Positive kernels for the spin-1 chain with XX couplings (3/4)^(r − 1), short-range Ising bonds and single-ion anisotropy

Each site n ∈ ℤ has a spin Sₙ of length 1 (ħ = 1), and

H = Σₙ Σᵣ J(r) (SˣₙSˣₙ₊ᵣ + SʸₙSʸₙ₊ᵣ) + Σₙ [0.5 SᶻₙSᶻₙ₊₁ + (Sᶻₙ)²],

with J(r) = (3/4)^(r − 1) for every r ≥ 1. Bound the ground-state energy per site, e, with no cut-off on the range.

Bounds are rounded outwards (lower ones down, upper ones up), and each term of a lower bound is rounded down. Gaps and percentages come from the printed numbers.

For a block of ℓ adjacent spins with total spin T, let Q(ℓ) = (Tˣ)² + (Tʸ)² ≥ 0. Summed over positions, it holds each pair at distance r < ℓ with weight 2(ℓ − r), and each [(Sˣₙ)² + (Sʸₙ)²] with weight ℓ. Since J = 1, 3/4, 9/16, 27/64, 81/256, 243/1024, … is convex, the numbers a(ℓ) = [J(ℓ − 1) − 2J(ℓ) + J(ℓ + 1)]/2 are positive: a(4) = 9/512, a(5) = 27/2048, a(6) = 81/8192, a(7) ≈ 0.00742, …. Per site, the sum of a(ℓ)Q(ℓ) over ℓ ≥ 4 is ½G(0) [(Sˣₙ)² + (Sʸₙ)²] + Σᵣ G(r) [SˣₙSˣₙ₊ᵣ + SʸₙSʸₙ₊ᵣ], where G equals J for r ≥ 3 and continues inwards along a straight line, G(2) = 45/64, G(1) = 27/32 and G(0) = 63/64. G is called a positive kernel because this operator is nonnegative.

Taking that operator out of H leaves J − G = 5/32 at r = 1 and 3/64 at r = 2, the short-range terms, and the self-energy −(63/128) [(Sˣₙ)² + (Sʸₙ)²]. This is the sum of the translates of

K = (5/64) (Sˣ₁Sˣ₂ + Sʸ₁Sʸ₂ + Sˣ₂Sˣ₃ + Sʸ₂Sʸ₃) + (3/64) (Sˣ₁Sˣ₃ + Sʸ₁Sʸ₃) + (1/4) (Sᶻ₁Sᶻ₂ + Sᶻ₂Sᶻ₃) + (1/3) [(Sᶻ₁)² + (Sᶻ₂)² + (Sᶻ₃)²] − (21/128) [(Sˣ₁)² + (Sʸ₁)² + (Sˣ₂)² + (Sʸ₂)² + (Sˣ₃)² + (Sʸ₃)²],

and so at least K's lowest level per site. The sectors of K begin at −1.0161 for total Sᶻ = 0 (7 states), −0.585 for ±1 (6), −0.026 for ±2 (3) and 129/128 ≈ 1.008 for ±3 (1). So e ≥ −1.0161.

A matrix-product state of bond dimension 24, with blocks of over 49 spins bounded piecewise by Cauchy–Schwarz, gives e ≤ −0.523. It has ⟨Q(4)⟩ = 3.53, ⟨Q(5)⟩ = 4.03, ⟨Q(6)⟩ = 4.48, ⟨Q(7)⟩ = 4.95 and ⟨Q(12)⟩ = 7.22. Its Σ a(ℓ)⟨Q(ℓ)⟩ over 4 ≤ ℓ ≤ 49 is 0.347, which is 70% of the gap from −0.523 down to −1.0161.

Using only blocks with ℓ ≥ 6 gives G(0), …, G(4) ≈ 0.7119, 0.6328, 0.5537, 0.4746, 0.3955, so J − G ≈ 0.3672, 0.1963, 0.0879, 0.0264. Sharing each remaining term unevenly among its copies on five spins gives

K = 0.06 (Sˣ₁Sˣ₂ + Sʸ₁Sʸ₂) + 0.12 (Sˣ₂Sˣ₃ + Sʸ₂Sʸ₃) + 0.1272 (Sˣ₃Sˣ₄ + Sʸ₃Sʸ₄) + 0.06 (Sˣ₄Sˣ₅ + Sʸ₄Sʸ₅) + 0.06 (Sˣ₁Sˣ₃ + Sʸ₁Sʸ₃) + 0.0763 (Sˣ₂Sˣ₄ + Sʸ₂Sʸ₄) + 0.06 (Sˣ₃Sˣ₅ + Sʸ₃Sʸ₅) + 0.04395 (Sˣ₁Sˣ₄ + Sʸ₁Sʸ₄) + 0.04395 (Sˣ₂Sˣ₅ + Sʸ₂Sʸ₅) + 0.0264 (Sˣ₁Sˣ₅ + Sʸ₁Sʸ₅) + 0.12 Sᶻ₁Sᶻ₂ + 0.12 Sᶻ₂Sᶻ₃ + 0.14 Sᶻ₃Sᶻ₄ + 0.12 Sᶻ₄Sᶻ₅ + 0.08 (Sᶻ₁)² + 0.24 (Sᶻ₂)² + 0.36 (Sᶻ₃)² + 0.24 (Sᶻ₄)² + 0.08 (Sᶻ₅)² + 0.06 [(Sˣ₁)² + (Sʸ₁)²] − 0.12 [(Sˣ₂)² + (Sʸ₂)²] − 0.236 [(Sˣ₃)² + (Sʸ₃)²] − 0.1 [(Sˣ₄)² + (Sʸ₄)²] + 0.04 [(Sˣ₅)² + (Sʸ₅)²].

The lowest sectors of K begin at −0.8248 for total Sᶻ = 0, −0.795 for ±1, −0.741 for ±2 and −0.297 for ±3. So e ≥ −0.8248 − 0.0003 (rounding of the couplings) = −0.8251.

Below, couplings that fit in a cluster are bounded by minimizing over density matrices with equal left and right marginals. The longer ones are each set to their least value, about −1.414 J(r), or absorbed in a kernel that equals J at those distances. It is the straight line, or an optimized one that may hold any squares of weighted sums of 25 adjacent spins. A gap is the distance to −0.523 as a fraction of that bound's depth below the infinite-temperature energy of 2/3.

spins | ΣJ beyond the cluster | bond by bond | gap | straight line | gap | optimized | gap | its time
3 | 2.3 | −4.011 | 293% | −1.013 | 41% | −0.888 | 31% | 0.1 s
4 | 1.7 | −3.265 | 230% | −0.909 | 32% | −0.806 | 24% | 0.2 s
5 | 1.3 | −2.553 | 171% | −0.824 | 25% | −0.742 | 18% | 0.5 s

Altogether −0.742 ≤ e ≤ −0.523. The lower bound comes from the table's optimized entry for five spins, by a separate certificate that is not printed. On five spins the optimized kernel leaves a gap of 0.219, 9.3 times smaller than the 2.030 from bounding far bonds one by one. The kernels there, and the uncertified means of SˣₙSˣₙ₊ᵣ + SʸₙSʸₙ₊ᵣ, are:

r | J | straight-line G | optimized G | mean with the optimized G | in the trial state
0 | – | 0.71 | 0.57 | – | –
1 | 1.0 | 0.63 | 0.54 | −0.444 | −0.630
2 | 0.75 | 0.55 | 0.48 | −0.078 | 0.042
3 | 0.56 | 0.47 | 0.43 | −0.078 | −0.090
4 | 0.42 | 0.40 | 0.38 | −0.444 | 0.011